Raising a lower bound a few pairs of Majorana operators at a time: one C–H σ bond and one lone pair of adenine with its C4–H13 bond stretched to 2.25 Å

Adenine (C₅H₅N₅, SMILES Nc1ncnc2[nH]cnc12, with its heavy atoms numbered from the left), with its C4–H13 bond stretched from 1.08 to 2.25 Å. We keep 4 electrons in 3 localized RHF/6-31G orbitals, and freeze the other 66. Filled in the mean field: 1 = σ(C4–H13), 2 = sp(N5). Empty: 3 = σ*(C4–H13).

Let a_p and b_p remove an up and a down electron from orbital p, and E_pq = a_p†a_q + b_p†b_q. Then H = Σ h_pq E_pq + ½ Σ (pq|rs) (E_pq E_rs − δ_qr E_ps) is defined by these rounded integrals, with h_pq = h_qp and (pq|rs) = (qp|rs) = (rs|pq). Any others are set to zero. That can drop small repulsion integrals, apart from their mean field, which we add to h. With that and the rounding, this H is only a model of the active space. Energies are in millihartree.
h11 = −1320, h22 = −1741, h33 = −1145, h12 = −55, h13 = −129, h23 = 46
(11|11) = 458, (11|22) = 234, (11|33) = 458, (22|22) = 732, (22|33) = 256, (33|33) = 484
(12|12) = 4, (13|13) = 173, (23|23) = 16
(11|12) = −3, (11|13) = 15, (11|23) = 24, (22|12) = 9, (22|13) = 57, (22|23) = −73, (33|12) = −2, (33|13) = 16, (33|23) = 24
(12|13) = 21, (13|23) = −7

Number the spin orbitals so that c_p = a_p and c_(p+3) = b_p. Take the Majorana operators x_j = c_j† + c_j and w_j = c_j† − c_j, the second without its usual factor of i, to keep everything real. They all anticommute, and x_j† = x_j, w_j† = −w_j, x_j² = 1 and w_j² = −1. The occupation of spin orbital j is (1 − x_j w_j)/2. Then H is the average of this sum and its image under the exchange of up and down, j ↔ j + 3:
−2936 + 487.5 x1w1 + 50.5 x1w2 + 56.5 x1w3 − 50.5 w1x2 − 56.5 w1x3 + 895 x2w2 − 35 x2w3 + 35 w2x3 + 283.5 x3w3 + 115 x1w1x2w2 + 1.5 x1w1x2w3 − 1.5 x1w1w2x3 + 142.5 x1w1x3w3 + 114.5 x1w1x4w4 − 1.5 x1w2x4w4 + 7.5 x1w3x4w4 + 1.5 w1x2x4w4 − 7.5 w1x3x4w4 + 117 x1w1x5w5 + 12 x1w1x5w6 − 12 x1w1w5x6 + 229 x1w1x6w6 + 28.5 x1x2w2w3 + 2.5 x1w2x3w3 + x1w2x4w5 + 10.5 x1w3x4w5 − 2 x1w2w4x5 − 10.5 w1x3x4w5 + 4.5 x1w2x5w5 − x1w2x6w6 + 43.25 x1w3x4w6 − 10.5 x1w3w4x5 − 86.5 x1w3w4x6 + 28.5 x1w3x5w5 − 3.5 x1w3x5w6 + 3.5 x1w3w5x6 + 8 x1w3x6w6 − 28.5 w1x2w2x3 − 2.5 w1x2x3w3 + w1x2w4x5 + 10.5 w1x3w4x5 − 4.5 w1x2x5w5 + w1x2x6w6 + 43.25 w1x3w4x6 − 28.5 w1x3x5w5 + 3.5 w1x3x5w6 − 3.5 w1x3w5x6 − 8 w1x3x6w6 + 120 x2w2x3w3 + 183 x2w2x5w5 − 36.5 x2w3x5w5 + 36.5 w2x3x5w5 + 128 x2w2x6w6 + 4 x2w3x5w6 − 8 x2w3w5x6 + 12 x2w3x6w6 + 4 w2x3w5x6 − 12 w2x3x6w6 + 121 x3w3x6w6

E₀ is the lowest energy of this finite-basis H for N↑ = 2 up and N↓ = 2 down electrons. ⟨H⟩ is linear in the moments, the expectation values of products of Majorana operators. As H is real, we can take the state to be real. Then products that are minus their own adjoint have moment zero, and so do those that change N↑ by an odd number. We also average the state over the exchange, so that images have the same moment. Minimizing ⟨H⟩ over all values of the moments that meet a chosen set of necessary conditions is a semidefinite program, and gives a lower bound (the moment or sum-of-squares hierarchy, or bootstrap).

The conditions that we impose are:
- Box bounds: every moment is within ±1.
- The square O†O has ⟨O†O⟩ ≥ 0 for every real combination O of the operators in a chosen basis, so that their moment matrix ⟨A†B⟩ is positive semidefinite. The basis can hold 1 and any product of two Majorana operators. The matrix has two blocks: mixed, for those that change N↑ by one, and same-spin, for the others. A moment enters the program when it first appears in H or in a condition, so a larger basis can bring new unknowns. So we test a candidate on the known part of its matrix, leaving out the operators whose products with it are new moments.
- Sum rules: ⟨(2N↑ − 4)P⟩ = ⟨(2N↓ − 4)P⟩ = 0 for every operator P that the basis can hold, where 2N↑ = 3 − x1w1 − x2w2 − x3w3 and 2N↓ = 3 − x4w4 − x5w5 − x6w6.

This H is small enough to diagonalize, so we do that first. To make a trial state, we take the main kets of the exact lowest state, and optimize and round their amplitudes. This trial state, which we don't normalize, gives an upper bound. Its kets give the occupations of the spin orbitals, whose creators stand in that order.
ψ = 100|110110⟩ − 35|011011⟩ − 3|011101⟩ − 3|101011⟩ − |101101⟩
Its energy is U ≈ −4065.320, and its correlation energy, counted from its first ket, is 61. By the gap we mean U minus the lower bound, and by a gain or loss a rise or fall of the lower bound. We also use E₀ to judge our progress and decide when to stop.

We start with these operators in the basis:
Block same-spin: 1, x1w1, x1x2, x1w2, x1x3, x1w3, w1x2, w1w2, w1x3, w1w3, x2w2, x2x3, x2w3, w2x3, w2w3, x3w3
The bound is then −4767.

At each step we look for single operators or small groups that would rule out the current minimizer, and shortlist them, mainly by cheap estimates that use ψ. We try each candidate by solving again, and keep the one that raises the bound most per operator. Those that we show or work through are picked afterwards: the winner, and a sample that favours large gains and violations. Choices are made before rounding, and ties or very near ties are broken arbitrarily. Gains, losses and computed bounds follow from the rounded gaps, so a very small gain or loss shows as zero. Moments, matrix entries, weights and other diagnostics are each rounded from unrounded values, so they can disagree in the last digits, or show as zero when small. Numbers are computed in floating point unless they are called proved. Proved bounds are rounded outwards, and the windows between them come from the printed numbers, as do percentages. By the minimizer we mean the optimal moments, taken near their analytic centre if they aren't unique.

The dual solution is a certificate: it writes ⟨H⟩ as the bound plus nonnegative terms, such as weighted squares. A term's slack is its value in ψ, so the slacks add up to the gap and show where the bound, or ψ, falls short. In a tight certificate, an operator's square can therefore have a large weight only if the operator nearly annihilates ψ. A certificate's split into squares isn't unique, so squares that we quote in different places can come from different splits.

Step 1. The gap is 702. We try 22 candidates.
The off-diagonal moments that lower the minimizer's energy most, relative to ψ, are ⟨x2w3x5w5⟩ = 1 (0.00 in ψ; coefficient −36.5 in ⟨H⟩, counting every term with this moment), ⟨w2x3x5w5⟩ = −1 (0.00 in ψ; coefficient 36.5 in ⟨H⟩) and ⟨x1w3w4x6⟩ = 1 (0.62 in ψ; coefficient −86.5 in ⟨H⟩).
As a check, we then solve for each operator not yet in block same-spin, with these gains: x4w4 → 4; x4x5 → 0; x4w5 → 29; x4x6 → 0; x4w6 → 145; w4x5 → 29; w4w5 → 0; w4x6 → 145; w4w6 → 0; x5w5 → 499; x5x6 → 0; x5w6 → 71; w5x6 → 71; w5w6 → 0; x6w6 → 328.
The best of these is also the best of our candidates. We keep x5w5. To see why x5w5 and x1w1 go together, note that x5w5|110110⟩ = x1w1|110110⟩. So this ket of ψ is annihilated by x5w5 − x1w1. Its square averages to 0.44 in ψ, against 1.0 for x5w5 alone. The new certificate has x5w5 in the square of x1w1 + 0.94 x3w3 − 0.83 x5w5 − 0.76 + …, with weight 109.

In tables, O combines the new operators, and perhaps some already in the basis, so that its square has a negative average at the minimizer.

Step 2. The gap is 202.7. We try 22 candidates, and show 7.
Terms with most slack, taking at most one from each block: 87(1 − ⟨x1w3w4x6⟩) has 33; 43(1 + ⟨x1w3x4w6⟩) has 16; 43(1 + ⟨w1x3w4x6⟩) has 16.
Off the diagonal, the energy is lowered most by ⟨x1w3w4x6⟩ = 1 (0.62 in ψ; coefficient −86.5 in ⟨H⟩), ⟨x1w3x4w6⟩ = −1 (−0.62 in ψ; coefficient 43.25 in ⟨H⟩) and ⟨w1x3w4x6⟩ = −1 (−0.62 in ψ; coefficient 43.25 in ⟨H⟩).
The minimizer has ⟨x1w2x6w6⟩ = −1 (0.02 in ψ; coefficient −1 in ⟨H⟩), ⟨w1x2x6w6⟩ = 1 (−0.02 in ψ; coefficient 1 in ⟨H⟩) and ⟨x1w1x2w2⟩ = 1. For O = x1w2 − w1x2 + x6w6,
⟨O†O⟩ = 3 − 2⟨x1w1x2w2⟩ + 2⟨x1w2x6w6⟩ − 2⟨w1x2x6w6⟩ = 3.00 − 2.00 − 2.00 − 2.00 = −3.00, against 1.5 in ψ.
Adding x6w6 would constrain ⟨x3w3x6w6⟩, ⟨x1w2x6w6⟩ and ⟨w1x2x6w6⟩, whose box-bound terms have slack 13 + 0 + 0 = 13. It gains 14.9.
Other candidates:
add | O | ⟨O†O⟩ | in ψ | gain
x4w4 | x4w4 + 0.6 x1w1 − 0.6 x3w3 + 1 | −3.4 | 2.4 | 14.9
x4w6 | x1w2 − w1x2 + x4w6 | −3.0 | 1.4 | 121.2
x4w6, w4x5, w4x6 | x1w2 − w1x2 − 0.7 w4x5 + 0.5 x4w6 − 0.5 w4x6 | −5.3 | 2.0 | 170.4
x4w6, w4x6, x6w6 | x1w2 − w1x2 + 0.7 x6w6 + 0.5 x4w6 − 0.5 w4x6 | −5.3 | 2.0 | 175.6
x3x6, x3w6, w3w6 | x3x6 − x3w6 + w3w6 | −3.0 | 1.9 | 12.9
x3w6, w3x6, w3w6 | x3w6 + w3x6 − w3w6 | −3.0 | 1.9 | 12.9
We keep x4w6.

Step 3. The gap is 81.5. We try 22 candidates, and show 10.
Terms with most slack: 43(1 + ⟨w1x3w4x6⟩) has 16; 6.5(1 + ⟨x3w3x6w6⟩) has 13.
Off the diagonal, the energy is lowered most by ⟨w1x3w4x6⟩ = −1 (−0.62 in ψ; coefficient 43.25 in ⟨H⟩), ⟨w1x3x4w5⟩ = 1 (0.00 in ψ; coefficient −10.5 in ⟨H⟩), ⟨w1x3w4x5⟩ = −1 (0.00 in ψ; coefficient 10.5 in ⟨H⟩) and ⟨w1x3x6w6⟩ = 1 (0.00 in ψ; coefficient −8 in ⟨H⟩).
The minimizer has ⟨w1x3x4w5⟩ = 1 (0.00 in ψ; coefficient −10.5 in ⟨H⟩), ⟨w1x3x6w6⟩ = 1 (0.00 in ψ; coefficient −8 in ⟨H⟩), ⟨w1x3w4x6⟩ = −1 (−0.62 in ψ; coefficient 43.25 in ⟨H⟩), ⟨x1w1w2x3⟩ = 0.01 and ⟨x1w2x3w3⟩ = 0.03. For O = w1x3 − 0.6 x4w5 + 0.6 w4x6 − 0.6 x6w6,
⟨O†O⟩ = 2.08 − 1.2⟨w1x3x4w5⟩ + 1.2⟨w1x3w4x6⟩ − 1.2⟨w1x3x6w6⟩ + 0.72⟨x1w1w2x3⟩ + 0.72⟨x1w2x3w3⟩ = 2.08 − 1.20 − 1.20 − 1.20 + 0.01 + 0.02 = −1.49, against 1.3 in ψ.
Adding x4w5, w4x6 and x6w6 would bring in the new moments ⟨x1w2x5w6⟩ and ⟨x1w2w5x6⟩, and constrain ⟨w1x3w4x6⟩, ⟨x3w3x6w6⟩, ⟨w1x3x4w5⟩, ⟨w1x3w4x5⟩ and 6 more, whose box-bound terms have slack 16 + 13 + 11 + 11 + 11 = 62. They gain 57.1, and separately they gain 13.5, 46.1 and 10.3.
Other candidates:
add | O | ⟨O†O⟩ | in ψ | gain
x4w4 | x4w4 − 0.8 x1w2 + 0.8 w1x2 + 0.5 w1x3 | −2.7 | 1.6 | 10.3
x4w4, x4w5, x6w6 | x1w2 − w1x2 + 0.7 x4w5 − 0.5 x4w4 + 0.5 x6w6 | −5.0 | 2.0 | 23.4
x4w5, w4x5 | x1w2 − w1x2 + x4w5 − w4x5 | −7.4 | 0.95 | 25.8
x4w5, w4x5, w4x6 | x1w2 − w1x2 + 0.9 x4w5 − 0.9 w4x5 − 0.6 w4x6 | −8.7 | 1.2 | 51.2
w4x6 | w4x6 − 0.9 x1w2 + 0.9 w1x2 | −2.3 | 1.4 | 46.1
x5w6 | w2x3 − x5w6 − 0.6 w1x3 + 0.6 x2x3 | −1.6 | 1.4 | 14.5
w5x6 | w2x3 + w5x6 − 0.6 w1x3 + 0.6 x2x3 | −1.6 | 1.4 | 14.3
x6w6 | x6w6 + 0.8 x1w2 − 0.8 w1x2 − 0.5 w1x3 | −2.7 | 1.6 | 10.3
x3x6, w3x6, w3w6 | x3x6 + w3w6 − 0.9 w3x6 | −2.2 | 2.0 | 8.8
We keep w4x6.

Step 4. The gap is 35.4. We try 22 candidates, and show 11.
Terms with most slack: 6.2(1 + ⟨x3w3x6w6⟩) has 12; 8.0(1 − ⟨x2w3w5x6⟩) has 8.
(a) The minimizer has ⟨x2w3w5x6⟩ = 1 (0.02 in ψ; coefficient −8 in ⟨H⟩) and ⟨x2w2⟩ = −0.99. For O = w2x3 + 0.7 x2x3 − 0.7 x5w6,
⟨O†O⟩ = 1.98 + 1.4⟨x2w2⟩ − 1.4⟨x2w3w5x6⟩ = 1.98 − 1.39 − 1.40 = −0.81, against 0.56 in ψ.
Adding x5w6 would bring in the new moments ⟨x1w2x5w6⟩ and ⟨w1x2x5w6⟩, and constrain ⟨x2w3w5x6⟩ and ⟨x2w3x5w6⟩, whose box-bound terms have slack 7.9 + 3.9 = 11.8. It gains 11.6.
(b) The minimizer has ⟨x3w3x6w6⟩ = −1 (1.00 in ψ) and ⟨x3w3⟩ = 0.76. For O = x3x6 + w3w6 − 0.9 x3w6,
⟨O†O⟩ = 2.81 + 2⟨x3w3x6w6⟩ − 3.6⟨x3w3⟩ = 2.81 − 2.00 − 2.74 = −1.93, against 2.0 in ψ.
Adding x3x6, x3w6 and w3w6 would constrain ⟨x3w3x6w6⟩, whose box-bound term has slack 12.4. They gain 7.2.
Gains from other candidates: x4w4 → 8.3; x4w4, x4w5 and x6w6 → 11.0; x4w4, w4x5 and x6w6 → 11.0; x4w5 and w4x5 → 5.1; x4w5, w4x5 and x6w6 → 12.4; w4x5 → 3.1; w5x6 → 11.6; x6w6 → 8.3; x1x4, x1w4 and w1w4 → 7.2.
We keep x5w6.

Step 5. The gap is 23.80. We try 22 candidates, and show 8.
Off the diagonal, the energy is lowered most by ⟨w2x3w5x6⟩ = −1 (−0.02 in ψ; coefficient 4 in ⟨H⟩), ⟨x2w3x6w6⟩ = −0.30 (0.00 in ψ; coefficient 12 in ⟨H⟩), ⟨x1w2w4x5⟩ = 1 (−0.01 in ψ; coefficient −2 in ⟨H⟩) and ⟨x1w2x4w4⟩ = 1 (−0.02 in ψ; coefficient −1.5 in ⟨H⟩).
The minimizer has ⟨x3w3x6w6⟩ = −1 (1.00 in ψ) and ⟨x3w3⟩ = 0.76. For O = x3x6 + w3w6 − 0.9 x3w6,
⟨O†O⟩ = 2.81 + 2⟨x3w3x6w6⟩ − 3.6⟨x3w3⟩ = 2.81 − 2.00 − 2.74 = −1.93, against 2.0 in ψ.
Adding x3x6, x3w6 and w3w6 would constrain ⟨x3w3x6w6⟩, whose box-bound term has slack 8.2. They gain 7.11.
Other candidates:
add | O | ⟨O†O⟩ | in ψ | gain
x4w4 | x4w4 − 0.9 x1w2 + 0.9 w1x2 | −2.2 | 1.4 | 8.56
x4w4, x4w5, w4x5 | x1w2 − w1x2 + 0.9 x4w5 − 0.9 w4x5 − 0.6 x4w4 | −8.4 | 1.3 | 13.10
w5x6 | w2x3 + 0.7 x2x3 + 0.7 w5x6 | −0.79 | 0.56 | 3.57
w5w6 | x5w6 + 0.9 w5w6 − 0.6 x1w1 + 0.4 x5w5 | −0.17 | 0.16 | 0.40
x6w6 | x6w6 + 0.9 x1w2 − 0.9 w1x2 | −2.2 | 1.4 | 8.56
x1x4, w1x4, w1w4 | x1x4 + w1w4 + 0.9 w1x4 | −2.0 | 2.0 | 7.45
x3x6, x3w6, w3x6 | x3w6 + w3x6 − 0.9 x3x6 | −1.9 | 2.0 | 7.11
We keep x4w4. Note that x4w4|110110⟩ = −|110110⟩. So this ket of ψ is annihilated by x4w4 + 1. Its square averages to 0.44 in ψ, against 1.0 for x4w4 alone. The new certificate has x4w4 in the square of x4w4 + 0.87 x1w1 + 0.36 w1x3 + 1.73 + …, with weight 3.3.

Step 6. The gap is 15.24. We try 23 candidates.
Terms with most slack: the square of x4w4 + 0.82 x1w1 + 0.36 w1x3 + 1.79 + … with weight 3.3 has 5.2; 4.0(1 + ⟨w2x3w5x6⟩) has 3.9; 2.0(1 − ⟨x1w2w4x5⟩) has 2.0.
Off the diagonal, the energy is lowered most by ⟨w2x3w5x6⟩ = −1 (−0.02 in ψ; coefficient 4 in ⟨H⟩), ⟨x1w3w4x6⟩ = 0.653 (0.623 in ψ; coefficient −86.5 in ⟨H⟩) and ⟨x1w2w4x5⟩ = 1 (−0.01 in ψ; coefficient −2 in ⟨H⟩).
As a check, we then solve for each operator not yet in block same-spin, with these gains: x4x5 → 0.04; x4w5 → 3.04; x4x6 → 0.12; w4x5 → 3.04; w4w5 → 0.04; w4w6 → 0.12; x5x6 → 0.04; w5x6 → 3.50; w5w6 → 0.23; x6w6 → 0.00.
The best of these is also the best of our candidates. We keep w5x6.

Step 7. The gap is 11.74. We try 23 candidates, and show 7.
(a) The minimizer has ⟨x1w2x4w5⟩ = −1 (0.01 in ψ; coefficient 1 in ⟨H⟩), ⟨x1w2w4x5⟩ = 1 (−0.01 in ψ; coefficient −2 in ⟨H⟩) and ⟨x1w1x2w2⟩ = 0.72. For O = x4w5 + 0.9 x1w2 − 0.9 w1x2,
⟨O†O⟩ = 2.62 + 1.8⟨x1w2x4w5⟩ − 1.8⟨x1w2w4x5⟩ − 1.62⟨x1w1x2w2⟩ = 2.62 − 1.80 − 1.80 − 1.17 = −2.15, against 1.4 in ψ.
Adding x4w5 gains 3.00.
(b) The minimizer has ⟨w1x2w4x5⟩ = −1 (0.01 in ψ; coefficient 1 in ⟨H⟩). For O = x1w2 − w1x2 + x4w5 − w4x5,
⟨O†O⟩ = 4 − 4⟨x1w1x2w2⟩ + 2⟨x1w2x4w5⟩ − 4⟨x1w2w4x5⟩ + 2⟨w1x2w4x5⟩ = 4.00 − 2.88 − 2.00 − 4.00 − 2.00 = −6.88, against 0.95 in ψ.
Adding x4w5 and w4x5 gains 4.52, and separately they gain 3.00 and 3.00.
Gains from other candidates: w4x5 → 3.00; x1w4, w2x5 and w2w5 → 1.53; x1x5, x1w5 and w2x4 → 0.77; x1x5, x1w5 and w2w4 → 1.53; w1w5, x2x4 and w2x4 → 1.53.
We keep x4w5.

If a square averages to −v at the minimizer, forcing it up to zero should raise the bound by about kv²/2, where k is its stiffness. A new operator often gains more than that, since it allows other squares too. One extra solve gives the stiffness of every square: 1/k = gᵀ(∇²Φ)⁻¹g, where g is the gradient of that average with respect to the independent moments, and Φ = −μ Σ log det is the interior-point solver's barrier, summed over the blocks and scalar inequalities, at the central path's point with μ = gap/200. These estimates can be a poor guide, so we leave them out at steps where box bounds account for much of the gap, and out of a step's table, or its set of worked examples, if that has an estimate far above the gap.

Step 8. The gap is 8.74. We try 22 candidates, and show 8.
Off the diagonal, the energy is lowered most by ⟨x1w3w4x6⟩ = 0.652 (0.623 in ψ; coefficient −86.5 in ⟨H⟩), ⟨x2w3w5x6⟩ = 0.19 (0.02 in ψ; coefficient −8 in ⟨H⟩) and ⟨x1w3x4w6⟩ = −0.652 (−0.623 in ψ; coefficient 43.25 in ⟨H⟩).
add | lowest eigenvector of the enlarged matrix | eigenvalue −v | eigenvector's square in ψ | k | kv²/2 | gain
w4x5 | 0.6 w1x2 + 0.6 w4x5 − 0.4 x4w5 − 0.3 x1w2 + … | −0.68 | 0.22 | 11 | 2.5 | 1.52
w4w5 | 0.5 x4w4 + 0.4 x1w1 − 0.4 x2w2 − 0.3 w4w5 + … | −0.026 | 0.42 | 140 | 0.05 | 0.35
x1w4, w1w4, x2x5 | 0.7 w1w4 + 0.6 x2x5 + 0.4 x1w4 | −0.25 | 0.54 | 37 | 1.2 | 0.33
x1x5, w1x5, x2w4 | 0.7 w1x5 + 0.6 x2w4 + 0.4 x1x5 | −0.25 | 0.54 | 37 | 1.2 | 0.33
w1w4, x2x5, x2w5 | 0.7 x2x5 + 0.5 w1w4 + 0.5 x2w5 | −0.40 | 0.31 | 46 | 3.7 | 0.78
w1x5, w1w5, x2w4 | 0.7 w1x5 + 0.5 x2w4 + 0.5 w1w5 | −0.40 | 0.31 | 46 | 3.7 | 0.78
w1x5, x2x4, x2w4 | 0.7 x2w4 + 0.6 w1x5 + 0.4 x2x4 | −0.25 | 0.54 | 37 | 1.2 | 0.33
w1x5, x2w4, w2w4 | 0.7 x2w4 + 0.5 w1x5 + 0.5 w2w4 | −0.40 | 0.31 | 46 | 3.7 | 0.78
We keep w4x5.

Step 9. The gap is 7.22.
Terms with most slack: the square of x4w4 + 0.66 x1w1 + 0.35 x5w5 + 1.84 + … with weight 3.2 has 5.2.
We find no single operator or small group that rules out the minimizer.
A larger group can help where its members can't. So when progress is slow, we may also add many of a block's operators at once, and repeatedly drop those that the certificate needs least. Of the groups along the way that are small enough for one step (never over 14) and keep over 15% of the gain that the pruning starts with, we take the one that gains most per operator. Blocks that lack fewer than four operators are left out. A dash means that the operators added gain too little to be worth pruning, or that pruning left no such group.
block | missing operators | gain from all | group left by pruning | its gain | per operator
same-spin | 7 | 0.00 | – | – | –
mixed | 36 | 7.10 | x1x6, x1w6, w1x6, x2x5, x2w5, w2x5, w2w5, w3w4 | 6.72 | 0.84
We keep x1x6, x1w6, w1x6, x2x5, x2w5, w2x5, w2w5 and w3w4.

Step 10. The gap is 0.502. We try 28 candidates, and show 8.
Off the diagonal, the energy is lowered most by ⟨x2w3⟩ = 0.013 (0.000 in ψ; coefficient −35 in ⟨H⟩), ⟨w2x3⟩ = −0.013 (0.000 in ψ; coefficient 35 in ⟨H⟩) and ⟨x1w2⟩ = −0.025 (−0.019 in ψ; coefficient 50.5 in ⟨H⟩).
add | eigenvector | −v | in ψ | k | kv²/2 | gain
x4x5 | 0.5 x4x5 + 0.5 x4w5 + 0.4 w2w3 + 0.4 x2w3 + … | −0.0059 | 0.0013 | 830 | 0.014 | 0.030
x5x6 | 0.5 x5x6 + 0.5 w5x6 − 0.5 x1x2 − 0.5 x1w2 + … | −0.0035 | 0.0010 | 3900 | 0.024 | 0.044
w5w6 | 0.5 w5w6 + 0.5 x5w6 − 0.4 w1w2 − 0.3 w1x2 + … | −0.0069 | 0.0014 | 640 | 0.015 | 0.025
w1w6, x3x4, x3x5 | 0.6 w1w6 + 0.4 x3x4 − 0.4 w2w5 − 0.4 x2w5 + … | −0.0055 | 0.00088 | 720 | 0.011 | 0.130
x2w6, w2x6 | 0.7 x1x6 + 0.5 w3w4 − 0.3 x1w6 + 0.3 w1x6 + … | −0.0011 | 0.0019 | 190000 | 0.11 | 0.046
w2x6, x3x4, x3w4 | 0.6 x3w4 + 0.4 w2w5 + 0.4 w1x6 + 0.3 w2x5 + … | −0.0058 | 0.00085 | 660 | 0.011 | 0.131
w3x4 | 0.5 w2w5 + 0.5 w2x5 − 0.4 w3x4 − 0.4 w3w4 + … | −0.0029 | 0.0010 | 420 | 0.002 | 0.003
w3w5 | 0.8 x1x6 + 0.5 w3w4 + 0.3 w1x6 − 0.05 w3w5 + … | −0.0027 | 0.00091 | 87000 | 0.32 | 0.114
We keep w3w5. The new certificate has w3w5 in the square of x1x6 + 0.62 w3w4 + 0.45 w1x6 − 0.06 w3w5 + …, with weight 27, and its cross terms with w3w5 supply all of the coefficient 3.5 of ⟨x1w3w5x6⟩ in ⟨H⟩.

With 17 operators added, the bound is −4065.708 and the gap is 0.388. We stop here to keep the program small.

Gains from completing one block: same-spin → 0.035; mixed → 0.270.
Putting every allowed operator into the basis would leave a gap of 0.118.

A cheaper search takes the candidate with the highest score per operator at each step, without trying the others. Let −v be the lowest eigenvalue that the candidate's block would have at the minimizer, and s the average in ψ of that eigenvector's square. From the same start, each score picks up to 16 operators, and stops sooner if it finds no candidate that fits. These are its picks, and the gap after each:
By the violation v: x5w5 → 202.7; x6w6 → 187.8; x4w6 → 71.2; w4x6 → 27.08; x4w5 and w4x5 → 23.04; x5w6 → 10.70; w5x6 → 7.22.
By the relative violation v/(v + s): x4w6 → 557; w4x6 → 490; x4w4 → 466; x6w6 → 27.08; x4w5 → 24.36; w4x5 → 23.04; x5w6 → 10.70; w5x6 → 7.22.
By their product v²/(v + s): x5w5 → 202.7; x4w4 → 187.8; x4w6 → 71.2; w4x6 → 27.08; x4w5 and w4x5 → 23.04; x5w6 → 10.70; w5x6 → 7.22.
The search above, which also added many operators at once and pruned them, left 0.502 after 16 operators.

The sum-of-squares certificate for the conditions that we chose, rounded to rational numbers and verified in exact arithmetic, proves E₀ ≥ −4065.709. These are some of its main squares:
weight | operator | slack
171 | w2x3 + x2x3 + 0.28 x5w5 + 0.28 + … | 0.220
111 | w1x3 + 0.89 x1x3 + 0.31 w4x6 − 0.31 x4w6 + … | 0.052
49 | w2x5 + 0.95 w2w5 + 0.94 x2x5 + 0.89 x2w5 + … | 0.068
27 | x1x6 + 0.62 w3w4 + 0.46 w1x6 + 0.35 x2w5 + … | 0.037
5.0 | x5w5 + 0.69 x3w3 + 0.43 x1w1 + 1.05 + … | 0.006
Note that w2x3|110110⟩ = −x2x3|110110⟩. So this ket of ψ is annihilated by w2x3 + x2x3. Its square averages to 0.004 in ψ, against 1.0 for w2x3 alone.
Note that w1x3|110110⟩ = −x1x3|110110⟩. So this ket of ψ is annihilated by w1x3 + x1x3. Its square averages to 0.44 in ψ, against 1.0 for w1x3 alone.
Note that w2x5|110110⟩ = −w2w5|110110⟩. So this ket of ψ is annihilated by w2x5 + w2w5. Its square averages to 0.004 in ψ, against 1.0 for w2x5 alone.

With the trial state, we have proved −4065.709 ≤ E₀ ≤ −4065.320, a window of 0.389, or 0.64% of ψ's correlation energy. Our earlier diagonalization gave E₀ ≈ −4065.438, so the lower bound is off by 0.271 and the upper by 0.118.